Ground-state phase diagram of the Ising model on the two-sublattice bcc lattice

The infinite two-sublattice bcc lattice consists of the integer points (x, y, z) with all three coordinates even (type A) or all odd (type B), with metric R² = x² + y² + z². Each site has a spin σ = ±1, and H = Σ J σᵢσⱼ, counting each pair once, with couplings labelled by symmetry class.

class | R² | example | pairs per site
1 | 3 | (0,0,0) to (1,1,1), A–B | 4
2 | 4 | (0,0,0) to (2,0,0), A–A | 3/2
3 | 8 | (0,0,0) to (2,2,0), A–A | 3

Bound the ground-state energy per site, E₀, for all real J₁, J₂ and J₃.

With spatial averages C = ⟨σᵢσⱼ⟩, the energy per site is E = 4J₁C₁ + (3/2)J₂C₂ + 3J₃C₃. An inequality that holds in every state of a small cluster can be averaged over all the cluster's symmetry images. That makes it a linear constraint on these moments in any configuration, periodic or not. Below, a, b, c, … are the values on a cluster's sites, in order, and brackets give the classes of their pairs.

On the triangle a (0,0,0), b (2,2,0), c (1,1,1) [ac, bc in class 1; ab in 3], ⟨(a+b−c)²⟩ = 3 − 4C₁ + 2C₃ ≥ 1, as the sum is odd, so L₁ = 1 − 2C₁ + C₃ ≥ 0.
On the triangle a (0,0,0), b (2,0,0), c (1,1,1) [ac, bc in 1; ab in 2], (a+b−c)² ≥ 1 gives L₂ = 1 − 2C₁ + C₂ ≥ 0.
On (0,0,0), (2,0,0), (0,2,0) [ab, ac in 2; bc in 3], (b+c−a)² ≥ 1 gives L₃ = 1 − 2C₂ + C₃ ≥ 0.
On the sites of L₁, (a+b+c)² ≥ 1 gives L₄ = 1 + 2C₁ + C₃ ≥ 0.
On the sites of L₂, (a+b+c)² ≥ 1 gives L₅ = 1 + 2C₁ + C₂ ≥ 0.
On the centred tetrahedron a (0,0,0), b (2,2,0), c (1,1,1), d (2,0,2), e (0,2,2) [ac, bc, cd, ce in 1; ab, ad, ae, bd, be, de in 3], ⟨(a+b−c+d+e)²⟩ = 5 − 8C₁ + 12C₃ ≥ 1, so L₆ = 1 − 2C₁ + 3C₃ ≥ 0.
On a (0,0,0), b (2,0,0), c (0,2,0), d (2,2,0), e (1,1,1) [ae, be, ce, de in 1; ab, ac, bd, cd in 2; ad, bc in 3], ⟨(a+b+c+d−e)²⟩ = 5 − 8C₁ + 8C₂ + 4C₃ ≥ 1, so L₇ = 1 − 2C₁ + 2C₂ + C₃ ≥ 0.
On the sites of L₆, ⟨(a+b+c+d+e)²⟩ = 5 + 8C₁ + 12C₃ ≥ 1, so L₈ = 1 + 2C₁ + 3C₃ ≥ 0.
On the sites of L₇, ⟨(a+b+c+d+e)²⟩ = 5 + 8C₁ + 8C₂ + 4C₃ ≥ 1, so L₉ = 1 + 2C₁ + 2C₂ + C₃ ≥ 0.
On a (0,0,0), b (2,0,0), c (0,2,0), d (1,1,1), e (0,0,2) [ad, bd, cd, de in 1; ab, ac, ae in 2; bc, be, ce in 3], ⟨(b+c+e−a−d)²⟩ = 5 − 4C₁ − 6C₂ + 6C₃ ≥ 1, so L₁₀ = 2 − 2C₁ − 3C₂ + 3C₃ ≥ 0.
On the sites of L₁₀, ⟨(b+c+d+e−a)²⟩ = 5 + 4C₁ − 6C₂ + 6C₃ ≥ 1, so L₁₁ = 2 + 2C₁ − 3C₂ + 3C₃ ≥ 0.

These, with the obvious 1 − C₃ ≥ 0, enclose a polytope with 9 vertices. As E is linear, its least value at a vertex bounds E₀ from below.

vertex | k with Lₖ = 0 | C₁ | C₂ | C₃ | E
I | 1, 2, 3, 10 | 1 | 1 | 1 | (8J₁ + 3J₂ + 6J₃)/2
II | 3, 4, 5, 11 | −1 | 1 | 1 | (3J₂ + 6J₃ − 8J₁)/2
III | 3, 6, 8, 10, 11 | 0 | 1/3 | −1/3 | (J₂ − 2J₃)/2
IV | 6, 7, 8, 9 | 0 | −1/3 | −1/3 | (−J₂ − 2J₃)/2
V | 2, 5, 7, 9 | 0 | −1 | 1 | (6J₃ − 3J₂)/2
VI | 1, 6, 10 | 1/2 | 1/3 | 0 | (4J₁ + J₂)/2
VII | 1, 2, 6, 7 | 1/2 | 0 | 0 | 2J₁
VIII | 4, 8, 11 | −1/2 | 1/3 | 0 | (J₂ − 4J₁)/2
IX | 4, 5, 8, 9 | −1/2 | 0 | 0 | −2J₁

Periodic structures realize these:
I: σ = +1 everywhere.
II: σ = +1 on type A and σ = −1 on type B.
III: σ = −1 only where z ≡ 0, 3 mod 4 (4-site cell).
IV: σ = −1 only where y + z ≡ 0 mod 4 (4-site cell).
V: σ = −1 only where x + y + z ≡ 0 mod 4 (4-site cell).
VI: σ = +1 only at (0,0,0), with periods (2,0,0), (0,4,0), (0,0,4) (8-site cell).
VII: σ = +1 only at (0,0,0), with periods (2,2,2), (2,−2,2), (−2,2,2) (8-site cell).
VIII: σ = +1 only at (0,0,0), (0,2,0), (0,2,2), with periods (2,0,0), (0,4,0), (0,0,4) (8-site cell).
IX: σ = +1 only at (0,0,0), (2,0,0), (0,2,0), with periods (2,2,2), (2,−2,2), (−2,2,2) (8-site cell).

As all 9 are realized, the bound is always exact. A realized vertex is a ground state wherever no adjacent vertex (in brackets) is lower, for example:
III: 4J₁ + J₂ + 4J₃ ≥ 0 (I), J₂ + 4J₃ ≥ 4J₁ (II), J₂ ≤ 0 (IV), 2J₁ + J₃ ≥ 0 (VI), J₃ ≥ 2J₁ (VIII).
IV: J₂ ≥ 0 (III), 4J₃ ≥ J₂ (V), 4J₁ + J₂ + 2J₃ ≥ 0 (VII), J₂ + 2J₃ ≥ 4J₁ (IX).
V: 4J₁ + 3J₂ ≥ 0 (I), 3J₂ ≥ 4J₁ (II), J₂ ≥ 4J₃ (IV), 4J₁ + 3J₂ ≥ 6J₃ (VII), 3J₂ ≥ 4J₁ + 6J₃ (IX).
VI: 2J₁ + J₂ + 3J₃ ≥ 0 (I), 2J₁ + J₃ ≤ 0 (III), J₂ ≤ 0 (VII).
VII: 4J₁ + 3J₂ + 6J₃ ≥ 0 (I), 4J₁ + J₂ + 2J₃ ≤ 0 (IV), 6J₃ ≥ 4J₁ + 3J₂ (V), J₂ ≥ 0 (VI).
VIII: J₂ + 3J₃ ≥ 2J₁ (II), 2J₁ ≥ J₃ (III), J₂ ≤ 0 (IX).
IX: 3J₂ + 6J₃ ≥ 4J₁ (II), 4J₁ ≥ J₂ + 2J₃ (IV), 4J₁ + 6J₃ ≥ 3J₂ (V), J₂ ≥ 0 (VIII).

The last table starts from the box in which each moment has its own range, and admits the Lₖ by cluster size. It counts the region's vertices and those that a structure realizes. The searches whose results were kept took 0.04 s, with candidate clusters and inequalities already listed.

inequalities | vertices | realized | relative volume
none | 8 | 2 | 5.27
up to 3 sites | 5 | 3 | 1.32
up to 5 sites | 9 | 9 | 1.00